Ground-state bootstrap of coupled anharmonic modes

On the whole of ℝ², with ħ = 1, H = ½(p_x² + p_y²) + V and
  V = 0.5x² + x⁴ − 0.5y² + y⁴ − x²y − 0.1x²y² + 0.1xy.
Bound the ground energy E₀ on both sides.

Bounds, including derived ones, are rounded outwards (lower ones down, upper ones up). Widths, growth factors and percentages come from the printed numbers, and keep two significant digits.

The partial derivatives of V are
  V_x = 4x³ − 0.2xy² − 2xy + x + 0.1y
  V_y = −0.2x²y + 4y³ − x² + 0.1x − y
Stationarity, ⟨[H, O]⟩ = 0, gives
  O = xp_x: ⟨p_x²⟩ = 4⟨x⁴⟩ − 0.2⟨x²y²⟩ − 2⟨x²y⟩ + ⟨x²⟩ + 0.1⟨xy⟩
  O = yp_y: ⟨p_y²⟩ = −0.2⟨x²y²⟩ + 4⟨y⁴⟩ − ⟨x²y⟩ + 0.1⟨xy⟩ − ⟨y²⟩
  O = p_x: 4⟨x³⟩ − 0.2⟨xy²⟩ − 2⟨xy⟩ + ⟨x⟩ + 0.1⟨y⟩ = 0
  O = p_y: −0.2⟨x²y⟩ + 4⟨y³⟩ − ⟨x²⟩ + 0.1⟨x⟩ − ⟨y⟩ = 0
So E₀ = ⟨ε⟩, with ε = 3x⁴ − 0.3x²y² + 3y⁴ − 2.5x²y + x² + 0.2xy − y².

Every state has ⟨O†O⟩ ≥ 0, and the ground state also has ⟨O†[H, O]⟩ ≥ 0, as O cannot lower its energy. For O = ∂_x + W, with a polynomial W, these are ⟨P⟩ ≥ 0 and ⟨N⟩ ≥ 0, where
  P = xV_x + W² − W_x, N = ½V_xx − 2WV_x + 0.5|∇W|², and likewise in the other variables.

From below:
  O = ∂_x + 1.5x: P₁ = 4x⁴ − 0.2x²y² − 2x²y + 3.25x² + 0.1xy − 1.5
  O = ∂_y + 0.1 + y − x² + 0.3y²: P₂ = x⁴ − 0.8x²y² + 4.09y⁴ − 3x²y + 0.6y³ − 0.2x² + 0.1xy + 0.06y² − 0.4y − 0.99
  ε − 0.5P₁ − 0.5P₂ = 0.5x⁴ + 0.2x²y² + 0.955y⁴ − 0.3y³ − 0.525x² + 0.1xy − 1.03y² + 0.2y + 1.245
This equals 0.78 + vᵀGv, where the positive pivots of G's Gaussian elimination show that it is a sum of squares:
  v = (y², xy, x², y, 1), G = [0.955, 0, 0.04, −0.15, −0.54; 0, 0.12, 0, 0, 0.05; 0.04, 0, 0.5, 0, −0.2625; −0.15, 0, 0, 0.05, 0.1; −0.54, 0.05, −0.2625, 0.1, 0.465], pivots ≈ 0.96, 0.12, 0.50, 0.026, 0.011
Hence E₀ ≥ 0.78.

From above:
  O = ∂_x + 2.7x: N₃ = −21.6x⁴ + 1.08x²y² + 10.8x²y + 0.6x² − 0.54xy − 0.1y² − y + 4.145
  O = ∂_y + 3y: N₄ = 1.2x²y² − 24y⁴ + 6x²y − 0.1x² − 0.6xy + 12y² + 4
  −ε − 0.19N₃ − 0.15N₄ + 0.01V_y = 1.104x⁴ − 0.0852x²y² + 0.6y⁴ − 0.454x²y + 0.04y³ − 1.109x² − 0.0074xy − 0.781y² + 0.001x + 0.18y − 1.38755
This equals −2.04 + vᵀGv:
  v = (y², x², y, x, 1), G = [0.6, −0.0426, 0.02, 0, −0.43; −0.0426, 1.104, −0.227, 0, −0.56; 0.02, −0.227, 0.079, −0.0037, 0.09; 0, 0, −0.0037, 0.011, 0.0005; −0.43, −0.56, 0.09, 0.0005, 0.65245], pivots ≈ 0.60, 1.1, 0.032, 0.011, 0.019
Hence E₀ ≤ 2.04.

Give weight 1 to x and y and weight 2 to each momentum. Both conditions, for all O up to a total weight, and stationarity, for products of two such O, form a semidefinite program in the moments. Its least and greatest ⟨H⟩ bound E₀, and its duals are checked exactly. The width between the bounds is relative to the zero-point energy, E₀ − min V ≈ 1.36.

constraints | free moments | lower | upper | width | seconds
⟨V⟩ with position moments only | 14 | −0.0755 | none | — | 0.02
weight 2, without ⟨O†[H, O]⟩ ≥ 0 | 11 | 0.87 | none | — | 0.03
weight 2 (8 operators) | 17 | 0.87 | 1.97 | 0.81 | 0.04
weight 3 (16 operators) | 35 | 1.2801 | 1.353 | 0.054 | 0.1
weight 4 (30 operators) | 52 | 1.287345 | 1.2890 | 0.0012 | 0.5
weight 5 (50 operators) | 85 | 1.28738867 | 1.2873923 | 2.7×10⁻⁶ | 3
weight 6 (80 operators) | 115 | 1.28738881 | 1.28738885 | 2.9×10⁻⁸ | 13

Trial states give E₀ ≤ 1.2950 (Hartree product) and E₀ ≤ 1.28738882 (44 oscillator states a variable). The bootstrap's upper bound passes the first at weight 4.

With constraints left out at weight 4, each bound's distance from the opposite end of the best interval, [1.28738881, 1.28738882], grows by the factor in brackets:

restriction | lower | upper
momenta appear in no product | 1.272 (×350) | 1.93 (×400)
no product of two momenta | 1.28706 (×7.5) | 1.2893 (×1.2)
⟨O†[H, O]⟩ ≥ 0 only to weight 3, stationarity kept | 1.2810 (×150) | 1.352 (×40)
⟨O†O⟩ only to weight 3 | 1.2822 (×120) | 1.316 (×18)
no O of weight 4 acts on y | 1.2826 (×110) | 1.334 (×29)

The same constraints bound other means. The further columns are uncertified.

mean of | certified at weight 4 | a loose optimum at weight 2, without ⟨O†[H, O]⟩ ≥ 0 | Hartree product state
x | [−0.00616, −0.00559] | −0.0082 | −0.0033
y | [0.1166, 0.1188] | 0.069 | 0.12
x² | [0.26862, 0.26933] | 0.34 | 0.27
y² | [0.3400, 0.3424] | 0.51 | 0.34
xy | [−0.00670, −0.00607] | −0.017 | −0.00038
x⁴ | [0.19915, 0.19956] | 0.12 | 0.19
p_x² | [0.95367, 0.95460] | 0.73 | 0.96

The covariance of x and y is in [−0.00605, −0.00533], so they are anticorrelated. The variance of y is at least 0.325, so the dipole sum rule makes its polarizability at least 4 × 0.325² ≥ 0.422. A Gaussian with variances 0.26 and 0.3, centred at (0, 0.1), gives E₀ ≤ 1.3293, above the best upper bound by 3.1% of the zero-point energy.